Bounds on the charge gap of pyridazine in the Hubbard model

The molecule is C₄H₄N₂, with the SMILES c1ccnnc1. Its six heavy atoms, numbered in that order, have one π orbital each, and the six bonds are 1–2–3–4–5–6 and 1–6. The Hamiltonian is H = −t Σ hᵢⱼ + Σ εᵢnᵢ + U Σ nᵢ↑nᵢ↓, where hᵢⱼ = Σσ (c†ᵢσ cⱼσ + h.c.) hops along a bond. Here t = 1 and U = 6, so energies are in units of t. The site energy εᵢ is −0.5 on nitrogens 4 and 5, and 0 elsewhere.

E(N) is the lowest energy of this finite lattice model with N π electrons and any spin. We bound Δ = E(7) + E(5) − 2E(6), the model's ionization energy less its electron affinity.

Bounds are rounded outwards (lower ones down, upper ones up, after a tiny safety margin that can shift even round values). Differences and percentages come from the printed numbers.

The Hückel levels are −2.2168, −1.2129, −1.1007, 0.7275, 0.9298 and 1.8733, so six free electrons close a shell below a gap of 1.8282. Atom by atom, the frontier orbitals are (0.26, −0.26, −0.56, −0.35, 0.35, 0.56) at −1.1007 and (0.45, −0.45, −0.12, 0.53, −0.53, 0.12) at 0.7275.

energy | N = 5 | N = 6 | N = 7 | second difference
free electrons | −7.9601 | −9.0608 | −8.3333 | 1.8282
least interaction energy | 0 | 0 | 6 | 6
best determinant found (upper bounds) | −3.762 | −2.951 | 1.846 | 3.986
Lanczos vector (upper bounds) | −4.633 | −3.654 | 1.022 | 3.697

The Lanczos vectors have spins 1/2, 0 and 1/2. To prove Δ > 0, lower bounds on E(5) and E(7) must add up to more than 2×(−3.654) = −7.308. For each N we minimize ⟨H⟩ over moments for which ⟨A†B⟩ is a positive semidefinite matrix and ⟨A†(Σnᵢ − N)⟩ = 0, averaging over the symmetry (1↔2, 3↔6, 4↔5), and verify the dual solution in interval arithmetic. For N = 5 and 7 every multiplet has a member with total Sᶻ = ½, so that is fixed too. Operators that lead to an impossible sector are set to annihilate the state. Rung 0 draws A and B from 1, cᵢσ, nᵢ, nᵢ↑nᵢ↓, cᵢ↑cᵢ↓ and the spins Sᵢ, and each later rung adds a family, all together with adjoints, spin-rotated images and i ↔ j.

rung | added | most moments | seconds | E(5) ≥ | E(6) ≥ | E(7) ≥ | Δ ≥ | Δ ≤
0 | – | 117 | 0.2 | −7.961 | −9.001 | −2.321 | −2.974 | 14.391
1 | nᵢ↓cᵢ↑ on the 6 atoms | 165 | 0.3 | −5.591 | −4.217 | 0.077 | 1.794 | 4.823
2 | Sᶻᵢcⱼ↑ + S⁻ᵢcⱼ↓ on the 6 bonds | 328 | 0.7 | −5.092 | −3.928 | 0.571 | 2.787 | 4.245
3 | Sᶻᵢcₖ↑ + S⁻ᵢcₖ↓ on the 6 pairs i, k two bonds apart | 601 | 2.2 | −5.019 | −3.803 | 0.644 | 2.933 | 3.995
4 | three-site density matrices, ρ ⪰ 0 on the 6 connected triples | 979 | 7.2 | −4.853 | −3.797 | 0.808 | 3.263 | 3.983
5 | c†ᵢσ cⱼσ′ and cᵢσ cⱼσ′ on the 6 bonds | 1117 | 8.0 | −4.853 | −3.793 | 0.809 | 3.264 | 3.975
6 | S⁺ᵢcⱼ↓ on the 6 bonds | 1364 | 18 | −4.836 | −3.793 | 0.825 | 3.297 | 3.975
7 | nᵢcⱼ↑ on the 6 bonds | 1665 | 30 | −4.818 | −3.770 | 0.844 | 3.334 | 3.929

Rung 1 is the first to prove Δ > 0. By the last, six electrons are favoured over both 5 and 7 for every chemical potential between −3.654 + 4.818 = 1.164 and 0.844 + 3.654 = 4.498. From rung 2 on, the interaction provably widens the free gap of 1.8282. Rung 5 shows that the determinants' 3.986 is too high. The last brackets on the three energies are 0.185, 0.116 and 0.178 wide, which makes that on Δ 0.595 wide, or 16% of the trial states' |Δ|.

Rung 7 gives these bounds when it is told less about the sector.

rung 7 with | E(5) ≥ | E(6) ≥ | E(7) ≥ | Δ ≥ | Δ ≤
no condition on Sᶻ | −4.910 | −3.770 | 0.751 | 3.149 | 3.929
only ⟨Σnᵢ⟩ = N | −4.911 | −3.770 | 0.750 | 3.147 | 3.929

These are some of the last rung's uncertified moments, with the symmetry-averaged trial states' in brackets.

moment | N = 5 | N = 6 | N = 7
⟨n₁⟩ | 0.796 (0.815) | 0.998 (0.997) | 1.124 (1.129)
⟨n₃⟩ | 0.808 (0.774) | 0.990 (0.990) | 1.133 (1.099)
⟨n₄⟩ | 0.896 (0.911) | 1.012 (1.013) | 1.243 (1.272)
Σ⟨nᵢ↑nᵢ↓⟩ | 0.232 (0.238) | 0.388 (0.385) | 1.232 (1.239)

For other values of U rung 7 gives:

U | E(5) | E(6) | E(7) | Δ ≥ | trial Δ | Δ ≤
1 | [−7.041, −7.030] | [−7.655, −7.650] | [−6.400, −6.393] | 1.859 | 1.877 | 1.887
2 | [−6.328, −6.283] | [−6.473, −6.446] | [−4.675, −4.638] | 1.889 | 1.971 | 2.025
4 | [−5.392, −5.249] | [−4.783, −4.685] | [−1.730, −1.597] | 2.248 | 2.524 | 2.720
8 | [−4.433, −4.249] | [−3.150, −3.050] | [3.228, 3.406] | 4.895 | 5.257 | 5.457
16 | [−3.712, −3.580] | [−2.102, −2.060] | [11.948, 12.075] | 12.356 | 12.615 | 12.699